Lower bounds from smaller clusters, for charges (+2, −2, +2, −1) of masses (5, 2, 1, 1)

Four point charges move in continuous three-dimensional space, with H = Σ pᵢ²/2mᵢ + Σᵢ<ⱼ qᵢqⱼ/rᵢⱼ and ħ = 1. Particles 1 to 4 have charges +2, −2, +2, −1 and masses 5, 2, 1, 1. E is the bottom of the spectrum, at zero total momentum. Labels such as 12 name groups of particles. Bound E by splitting H.

Bounds are rounded outwards (lower ones down, upper ones up). Gaps, and percentages of them, come from the printed numbers.

If H is split into pieces, E is at least the sum of their ground energies. An attraction −g/r with kinetic energy νk²/2, where the momentum k is conjugate to the separation, has the ground energy −g²/(2ν). An isolated pair has ν = 1/mᵢ + 1/mⱼ:
attracting pairs | g | ν | energy alone
12 | 4 | 0.7 | −80/7
14 | 2 | 1.2 | −5/3
23 | 4 | 1.5 | −16/3
34 | 2 | 2 | −1

Drop the repulsions (13, 24) and divide each particle's kinetic energy equally among its attractions. Rounded down, the pairs get ν₁₂ = 0.35; ν₁₄ = 0.6; ν₂₃ = 0.75; ν₃₄ = 1, so E ≥ −½[16/0.35 + 4/0.6 + 16/0.75 + 4/1] ≥ −38.858. Better, particle 1 gives all to 12; 2 gives all to 12; 3 gives all to 23; 4 gives 0.5 to 14 and 0.5 to 34. Then ν₁₂ = 0.7; ν₁₄ = ν₃₄ = 0.5; ν₂₃ = 1, and E ≥ −½[16/0.7 + 2 × 4/0.5 + 16/1] ≥ −27.429.

At zero total momentum p₁ can be eliminated, and any combination Σcₙpₙ with cⱼ − cᵢ = 1 (and c₁ = 0) is conjugate to the separation of i and j. A semidefinite program picks
k₁₂ = p₂ + 0.504p₃ + 0.302p₄, ν₁₂ = 0.669
k₁₄ = 0.059p₂ + 0.168p₃ + p₄, ν₁₄ = 0.757
k₂₃ = −0.148p₂ + 0.852p₃ + 0.167p₄, ν₂₃ = 1.224
k₃₄ = −0.03p₂ − 0.369p₃ + 0.631p₄, ν₃₄ = 0.87
To three decimals, Σνk² is 0.699p₂² + 1.198p₃² + 1.199p₄² + 0.4p₂·p₃ + 0.4p₂·p₄ + 0.401p₃·p₄, and twice the kinetic energy is 0.7p₂² + 1.2p₃² + 1.2p₄² + 0.4p₂·p₃ + 0.4p₂·p₄ + 0.4p₃·p₄. Unrounded, the latter minus the former is positive semidefinite. So E ≥ −½[16/0.669 + 4/0.757 + 16/1.224 + 4/0.87] ≥ −23.435.

A triple can also keep part of a repulsion. Each takes a positive part of the kinetic form, which fixes its three ν (rounded here, with their shares of the isolated values; the rest of each is spent in triples that lack that pair). Its energy is at least inf (hφ)/φ for its Hamiltonian h and any φ > 0 (Barta). Here log φ is a polynomial of 255 terms in compactified distances, and Bernstein expansions verify the infimum. With optimized shares:
124: potential −1.28/r₁₂ − 1.86/r₁₄ + 1.86/r₂₄, with ν₁₂ = 0.2240 (32%), ν₁₄ = 0.4731 (39%), ν₂₄ = 0.1706 (11%). Its pair 12 alone would have −3.657, and the triple is above −3.6917.
123: potential −2.72/r₁₂ − 3.84/r₂₃ + 3.84/r₁₃, with ν₁₂ = 0.4759 (68%), ν₂₃ = 0.9561 (64%), ν₁₃ = 0.3678 (31%). Its pair 12 alone would have −7.773, and the triple is above −7.8390.
234: potential −0.16/r₂₃ − 1.04/r₃₄ + 0.14/r₂₄, with ν₂₃ = 0.2932 (20%), ν₃₄ = 1.0102 (51%), ν₂₄ = 0.2658 (18%). Its pair 34 alone would have −0.5353, and the triple is above −0.5509.
134: potential −0.14/r₁₄ − 0.96/r₃₄ + 0.16/r₁₃, with ν₁₄ = 0.2870 (24%), ν₃₄ = 0.9347 (47%), ν₁₃ = 0.1859 (15%). Its pair 34 alone would have −0.4930, and the triple is above −0.4938.
So E ≥ −3.6917 − 7.8390 − 0.5509 − 0.4938 ≥ −12.576.

From above, the separately calculated fragments 12 + 34 give E ≤ −12.428, which 200 correlated Gaussians don't improve. Relative to that energy:
pieces | E ≥ | gap | seconds
pairs, equal shares | −38.858 | 213% | –
pairs, tuned shares | −27.429 | 121% | –
pairs, mixed momenta | −23.435 | 89% | 0.02
triples | −12.576 | 1.2% | 71
Thus −12.576 ≤ E ≤ −12.428, from the row for triples. Triples close 99% of the gap that pairs leave.

The rest is uncertified. The triples' own trial energies add up to −12.472, so up to about 70% of their gap comes from bounding them, and the rest from the splitting. With the repulsions dropped, the best triples would give about −23.0. The last column is the loss, relative to |E|, of the best splitting without that triple and its copies.
triple | loss without it
124 | 11%
123 | 47%
234 | under 0.5%
134 | under 0.5%